An electron in a layer with an electric field and a Neumann wall: Temple and Lehmann bounds

In effective atomic units, H = −½ d²/dz² − 0.1z acts in the 1D continuum region 0 < z < 4, with ∂ψ/∂z = 0 at z = 0 and ψ = 0 at z = 4. The electric force is 0.1, towards the right wall. Enclose E, the lowest level.

Bounds, including intermediate ones, are rounded outwards (lower ones down, upper ones up). Gaps and percentages come from the printed numbers.

If E < ρ ≤ E₂, the second level, then (H − E)(H − ρ) ≥ 0. That gives Temple's E ≥ ⟨H⟩ − variance/(ρ − ⟨H⟩) whenever ⟨H⟩ < ρ. Since −0.1z ≥ −0.4, and the second level without it is at least 0.6939, E₂ ≥ 0.2939. Rounding down, take ρ = 0.29.

Put z = 4x and write ψ = f(x). On 0 < x < 1,
  Hf = [−5f″ − 64x f]/160.
The measure is dx, and f needs f′(0) = 0 and f(1) = 0. The first three basis functions are
  f₁ = 1 − x²,  Hf₁ = 1/16 − (2/5)x + (2/5)x³
  f₂ = x² − x³,  Hf₂ = −1/16 + (3/16)x − (2/5)x³ + (2/5)x⁴
  f₃ = x³ − x⁴,  Hf₃ = −(3/16)x + (3/8)x² − (2/5)x⁴ + (2/5)x⁵
i, j | ⟨fᵢ, fⱼ⟩ | ⟨fᵢ, Hfⱼ⟩ | ⟨Hfᵢ, Hfⱼ⟩
1, 1 | 8/15 | −1/40 | 2417/672000
1, 2 | 1/20 | −59/11200 | −767/1344000
2, 2 | 1/105 | 1/560 | 823/403200
1, 3 | 11/420 | −103/33600 | 167/806400
2, 3 | 1/168 | 31/20160 | 4691/2016000
3, 3 | 1/252 | 79/50400 | 35759/11088000

Alone, f₁ has ⟨H⟩ = −3/64 ≈ −0.0469 and variance 0.004547. Subtracting 0.004547/0.3369 ≈ 0.0135 gives E ≥ −0.0604.
The 2×2 secular equation 2912000ε² − 1401120ε − 81729 = 0 has roots −0.052584 and 0.53374 (rounded up), so E ≤ −0.052584. Lehmann's vector, which maximizes the Temple bound, is near
  f = 4f₁ + f₂ = 4 − 3x² − x³,
  Hf = 3/16 − (113/80)x + (6/5)x³ + (2/5)x⁴,
with ⟨H⟩ = −1233/25040 ≈ −0.04924 and variance 0.003728. Subtracting 0.003728/0.3392 ≈ 0.01099 gives E ≥ −0.0603.
The 3×3 secular equation ε³ − 2.41222ε² + 0.880038ε + 0.0542479 ≈ 0 has roots −0.053594, 0.52026 and 1.9456 (rounded up), so E ≤ −0.053594. Lehmann's vector is near
  f = 2f₁ + 4f₂ − 3f₃ = 2 + 2x² − 7x³ + 3x⁴,
  Hf = −1/8 + (41/80)x − (9/8)x² − (4/5)x³ + (14/5)x⁴ − (6/5)x⁵,
with ⟨H⟩ = −2381/44760 ≈ −0.053195 and variance 4.018e-4. Subtracting 4.018e-4/0.3432 ≈ 0.001171 gives E ≥ −0.05437.

More polynomials close the gap, which is given relative to Δ = E₂ − E ≈ 0.563:
functions | Ritz upper | Temple with Ritz's vector | Lehmann lower | gap/Δ | seconds
1 | −0.046 | −0.061 | −0.061 | 0.027 | 0.001
2 | −0.0525 | −0.0666 | −0.0602 | 0.014 | 0.002
3 | −0.05359 | −0.05501 | −0.05435 | 0.0013 | 0.003
4 | −0.0536669 | −0.0536738 | −0.0536729 | 1.1e-5 | 0.005
6 | −0.05366721 | −0.05366746 | −0.05366734 | 2.3e-7 | 0.009
8 | −0.05366721412 | −0.05366721450 | −0.05366721429 | 3.0e-10 | 0.01

The lower bound that each floor gives, with three functions (the last is min Hψ/ψ for a polynomial with one node):
floor | ρ | Lehmann
potential's minimum | 0.2939 | −0.054330
local energy | 0.509 | −0.053673
At ρ = 0.29, raising the lower bound from −0.05435 to −0.05366721429 closes 90% of the 3-function gap.

Local-energy bounds on the same level with ∂ψ/∂z = −σψ at z = 4:
σ | lower | upper
0 | −0.23866 | −0.23865
0.2 | −0.19542 | −0.19541
2 | −0.09066 | −0.09065
∞ (ψ = 0) | −0.05367 | −0.05366